Order of two Bloch levels at Γ in a square lattice with plane group p4

A particle in the infinite continuum has H = −∇² + V, with

V = 0.1 C₁ + 0.05 C₂ + 0.05 C₃
C₁ = cos x + cos y
C₂ = cos 2x + cos 2y
C₃ = cos(2x + y) + cos(x − 2y)

Lengths are in units of a/2π and energies of (2πħ/a)²/2m, for a square of side a. Reciprocal vectors G = (h, j) have integer entries, and |G|² = h² + j².

At Bloch vector k = (0, 0), sector A is even under (x, y) → (−y, x). Sector B is odd under (−y, x). Bound their lowest levels, E_A and E_B, and Δ = E_B − E_A.

Bounds and percentage ranges are rounded outwards (lower limits down, upper ones up). Percentages and bounds on Δ come from the printed numbers.

Term by term V ≥ −(0.1×2 + 0.05×2 + 0.05×2) = −0.4, and subdividing the cell proves V ≥ v = −0.201.

Sector A has symmetrized waves of kinetic energy 0, 1, 2, …, of which nine are needed.

function | kinetic energy t | mean square
f₁ = 1 | 0 | 1
f₂ = cos x + cos y | 1 | 1
f₃ = cos x cos y | 2 | 1/4
f₄ = cos 2x + cos 2y | 4 | 1
f₅ = cos(2x + y) + cos(x − 2y) | 5 | 1
f₆ = cos(2x − y) + cos(x + 2y) | 5 | 1
f₇ = cos 2x cos 2y | 8 | 1/4
f₈ = cos 3x + cos 3y | 9 | 1
f₉ = cos(3x + y) + cos(x − 3y) | 10 | 1

C₁f₁ = f₂
C₂f₁ = f₄
C₃f₁ = f₅
Vf₁ = 0.1 f₂ + 0.05 f₄ + 0.05 f₅
C₁f₂ = f₁ + 2 f₃ + (1/2) f₄
C₂f₂ = (1/2) f₂ + (1/2) f₅ + (1/2) f₆ + (1/2) f₈
C₃f₂ = f₃ + (1/2) f₄ + f₇ + (1/2) f₉
Vf₂ = 0.1 f₁ + 0.025 f₂ + 0.25 f₃ + 0.075 f₄ + 0.025 f₅ + 0.025 f₆ + 0.05 f₇ + 0.025 f₈ + 0.025 f₉

So f₁ has energy θ = 0, and squared couplings (after normalization) w₂ = 0.1² = 0.01, w₄ = 0.05² = 0.0025 and w₅ = 0.05² = 0.0025. Orthogonal to f₁ and f₂, H ≥ t + v ≥ 2 − 0.201 = 1.799. So E = −0.0107 is a lower bound if the Schur complement of H − E on f₁ and f₂ is nonnegative. Each other function lowers that by at most the product of its couplings over t + v − E, which leaves [[a, b], [b, c]], with
a = 0.0107 − 0.0025/3.8097 − 0.0025/4.8097 ≥ 0.00952
c = 1.0357 − 0.015625/1.8097 − 0.005625/3.8097 − 0.00125/4.8097 − 0.000625/7.8097 − 0.000625/8.8097 − 0.000625/9.8097 ≥ 1.02511
|b| = |0.1 − 0.00375/3.8097 − 0.00125/4.8097| ≤ 0.09876
As a > 0 and ac ≥ b², E_A ≥ −0.0107. From above, f₁ + u f₂ has energy (0.2 u + 1.025 u²)/(1 + u²), and u = −0.097 gives E_A ≤ −0.0096.

Sector B starts at t = 1, 2, 4, …, of which ten are needed.

function | t | mean square
g₁ = cos x − cos y | 1 | 1
g₂ = sin x sin y | 2 | 1/4
g₃ = cos 2x − cos 2y | 4 | 1
g₄ = cos(2x + y) − cos(x − 2y) | 5 | 1
g₅ = cos(2x − y) − cos(x + 2y) | 5 | 1
g₆ = sin 2x sin 2y | 8 | 1/4
g₇ = cos 3x − cos 3y | 9 | 1
g₈ = cos(3x + y) − cos(x − 3y) | 10 | 1
g₉ = cos(3x − y) − cos(x + 3y) | 10 | 1
g₁₀ = cos(3x + 2y) − cos(2x − 3y) | 13 | 1

C₁g₁ = (1/2) g₃
C₂g₁ = (1/2) g₁ − (1/2) g₄ − (1/2) g₅ + (1/2) g₇
C₃g₁ = −g₂ − (1/2) g₃ + g₆ + (1/2) g₈
Vg₁ = 0.025 g₁ − 0.05 g₂ + 0.025 g₃ − 0.025 g₄ − 0.025 g₅ + 0.05 g₆ + 0.025 g₇ + 0.025 g₈
C₁g₂ = −(1/4) g₄ + (1/4) g₅
C₂g₂ = −g₂ − (1/4) g₈ + (1/4) g₉
C₃g₂ = −(1/4) g₁ − (1/4) g₅ + (1/4) g₇ − (1/4) g₁₀
Vg₂ = −0.0125 g₁ − 0.05 g₂ − 0.025 g₄ + 0.0125 g₅ + 0.0125 g₇ − 0.0125 g₈ + 0.0125 g₉ − 0.0125 g₁₀

Here θ = 1 + 0.025 = 1.025, and w₂ = 0.05²/4 = 0.000625, w₃ = 0.025² = 0.000625, w₄ = 0.025² = 0.000625, w₅ = 0.025² = 0.000625, w₆ = 0.05²/4 = 0.000625, w₇ = 0.025² = 0.000625 and w₈ = 0.025² = 0.000625. Keeping g₁ and g₂, with E = 1.0235 below 4 − 0.201:
a = 0.0015 − 0.000625/2.7755 − 0.00125/3.7755 − 0.000625/6.7755 − 0.000625/7.7755 − 0.000625/8.7755 ≥ 0.00069
c = 0.231625 − (1/1280)/3.7755 − (1/6400)/7.7755 − 0.0003125/8.7755 − (1/6400)/11.7755 ≥ 0.23134
|b| = |−0.0125 − 0.0003125/3.7755 − 0.0003125/7.7755 + 0.0003125/8.7755| ≤ 0.01259
As a > 0 and ac ≥ b², E_B ≥ 1.0235. From above, g₁ + u g₂ has energy (1.025 − 0.025 u + 0.4875 u²)/(1 + 0.25 u²), and u = 0.054 gives E_B ≤ 1.0244.

So far 1.0331 ≤ Δ ≤ 1.0351, which already puts A lower. Now let P project on a sector's n functions of least kinetic energy, listed above or not. Ritz's upper bound ignores the rest. Schur's lower bound keeps the couplings to them, but lowers V to −0.201 among them. Aronszajn's lowers W = V + 0.201 ≥ 0 to WP(PWP)⁻¹PW, and also bounds the second level, which Temple's inequality needs.

sector | n | Ritz (upper) | Schur | Aronszajn | Temple | (upper − best lower)/splitting | time
A | 1 | 0.000 | −0.014 | −0.013 | −0.018 | 1.3% | 3 ms
A | 3 | −0.00973 | −0.01069 | −0.01068 | −0.01373 | 0.092% | 4 ms
A | 7 | −0.0106332 | −0.0106350 | −0.0106350 | −0.0106486 | 0.00017% | 3 ms
B | 1 | 1.0250 | 1.0233 | 1.0234 | 1.0193 | 0.15% | 3 ms
B | 3 | 1.02412 | 1.02352 | 1.02352 | 1.02068 | 0.058% | 3 ms
B | 7 | 1.023616 | 1.023547 | 1.023547 | 1.022966 | 0.0067% | 3 ms
B | 17 | 1.02354883 | 1.02354882 | 1.02354882 | 1.02354878 | 9.7×10⁻⁷% | 4 ms

Hence 1.03418202 ≤ Δ ≤ 1.03418383, and A is lower. Among all the levels at this k (uncertified), E_A is band 1 and E_B is band 5.

First-order perturbation theory gives Δ = 1.025. Second order gives 0 − 0.01/1 − 0.0025/4 − 0.0025/5 ≈ −0.011125 for A, which is provably too low, by 0.047% to 0.048% of |Δ|. For B it gives 1.025 − 0.000625/1 − 0.000625/3 − 0.00125/4 − 0.000625/7 − 0.000625/8 − 0.000625/9 ≈ 1.023617, which is provably too high, by about 0.0066% of |Δ|.

Against E_B ≈ 1.02354882, at n = 7 the Ritz value, 1.02361578, is 0.00006696 too high and the Schur bound, 1.02354729, is 0.00000153 too low. The omitted part of the state has mean kinetic energy 10.004 and mean potential −0.001 (uncertified), where the bound assumes −0.201. Giving every omitted function the least of their kinetic energies, 10, makes the Schur bound 1.02354725, which changes its error by under 5%. Using the floor −0.4 instead makes the Schur bound 1.02354570, which multiplies its error by 2.0.